The Hartree–Fock weight in xenon difluoride, from energy moments

Xenon difluoride, XeF₂, is linear, in the order F–Xe–F along z. It has F–Xe = 1.99 Å. Ĥ is the Coulomb Hamiltonian of 10 electrons (34 more are frozen) in 10 orbitals: 2πg⁴ 6σg² 3πu⁴ of Hartree–Fock (RHF) in def2-TZVP (whose core potential replaces a further 28 electrons, not counted in the labels), and the span of their 5 most occupied MP2 natural virtuals. Its rounded integrals define a finite-basis problem, not the continuum one. Energies are in mEh, with totals counted from E(RHF) = −527.071 Eh. The Fock levels are 2πg −633, 6σg −545, 3πu −510, 5σu 180, 3πg 746 and 4πu 1251. Percentages are uncertified weights of vectors in excitations i → a of the RHF determinant (only the largest are listed).

ψ is the lowest of 2584 ¹Ag states (in D₂h), with energy E₀. Bound w = |⟨Φ|ψ⟩|², for the RHF determinant Φ, from its Lanczos coefficients a_k (diagonal) and b_k, which encode its energy moments, and a sharp floor under the second level. Bounds are rounded outwards. Widths are taken from the printed bounds; other table entries, intermediate steps and diagnostics use unrounded values.

As exceptions, (V/D)², the share of the variance and the share of the slack come from the printed numbers.

The second ¹Ag level (91% 3πu² → 5σu²), rounded down, is β = 688. A verified Cholesky factorization of Ĥ − β plus a rank-one term proves that only ψ lies below it (this step needs the whole matrix, and is not timed below). So w is Φ's whole weight below 688. These are the heaviest excitations in ψ, each with the norm V and mean energy D of its part of ĤΦ, and the first-order weight (V/D)² (all uncertified):
excitation | coupling V | energy D | (V/D)² | weight in ψ
6σg² → 5σu² | 139 | 980 | 0.020 | 0.012
6σg 3πu → 5σu 3πg | 166 | 1643 | 0.010 | 0.0069
2πg 6σg → 5σu 4πu | 204 | 2372 | 0.0074 | 0.0046
2πg 3πu → 3πg 4πu | 182 | 2924 | 0.0039 | 0.0040
2πg² → 3πg² | 146 | 2458 | 0.0035 | 0.0032

Their V² make up 75% of the variance, b₁² = 435.15². With a₁ = 0, Cantelli's inequality gives w ≥ 688²/(688² + 435.15²) ≈ 0.714. Next, a₂ = 2679.13, so the Ritz values are 1339.565 ∓ √(1339.565² + 435.15²) = −68.91 and 2748.04. As E₀ is below the first, averaging (Ĥ − 2748.04)² in Φ gives w ≤ (435.15² + 2748.04²)/2816.95² ≈ 0.976 (Gauss). For the other side, the pivots of the Lanczos matrix minus β start from d₁ = −688, with d₂ = 2679.13 − 688 + 435.15²/688 = 2266.4. Closing the chain with a* = β + b₂²/d₂ = 688 + 945.69²/2266.4 = 1082.6 makes β an eigenvalue, with the levels −94.1, 688 and 3167.8 (Gauss–Radau) and the lowest eigenvector (1, −0.2162, 0.1737). No spectrum with these moments has less weight below β (Chebyshev–Markov–Stieltjes), so w ≥ 1/(1 + 0.2162² + 0.1737²) ≈ 0.928.

Repeating this for 9 steps (39 ms to find a_k and b_k), the lowest levels also enclose E₀ (Lehmann, Ritz). The last column uses the uncertified w = 0.96363:
k | a_k | b_k | d_k | a* | E₀ ≥ | E₀ ≤ | w ≥ | w ≤ | width/(1 − w)
1 | 0 | 435 | −688 | 413 | −275.3 | 0 | 0.714 | 1 | 7.9
2 | 2679 | 946 | 2266 | 1083 | −94.1 | −68.9 | 0.928 | 0.976 | 1.3
3 | 3732 | 1875 | 2649 | 2014 | −80.9 | −75.1 | 0.955 | 0.970 | 0.41
4 | 4241 | 2103 | 2226 | 2674 | −78.9 | −77.0 | 0.9606 | 0.9662 | 0.15
5 | 5374 | 2463 | 2700 | 2935 | −78.25 | −77.66 | 0.9624 | 0.9647 | 0.063
6 | 5635 | 2462 | 2700 | 2933 | −78.07 | −77.87 | 0.96314 | 0.96399 | 0.023
7 | 6359 | 2618 | 3426 | 2689 | −77.994 | −77.934 | 0.96345 | 0.96376 | 0.0085
8 | 5811 | 2554 | 3122 | 2777 | −77.972 | −77.952 | 0.96357 | 0.96368 | 0.0030
9 | 5687 | 2434 | 2911 | 2722 | −77.9648 | −77.9589 | 0.963608 | 0.963646 | 0.0010

At k = 3, 58% of the slack is in the lower bound, whose spectrum puts 0.021 at 688. The true second level has no weight, and the heaviest excited levels have 0.0063 at 874 (83% 6σg² → 5σu²), 0.0026 at 1399 (53% 3πu → 4πu) and 0.0033 at 2554 (43% 2πg 3πu → 3πg 4πu), uncertified. Lowering β to 305 or 75 would leave w ≥ 0.925 or 0.770. Knowing E₀ = −77.96 would give Eckart's w ≥ 688/765.96 ≈ 0.898, and Gordon's w ≤ 1/(1 + (77.96/435.15)²) ≈ 0.969, and then [0.9579, 0.9653] at k = 2, [0.9622, 0.9641] at k = 3 and [0.96320, 0.96377] at k = 4.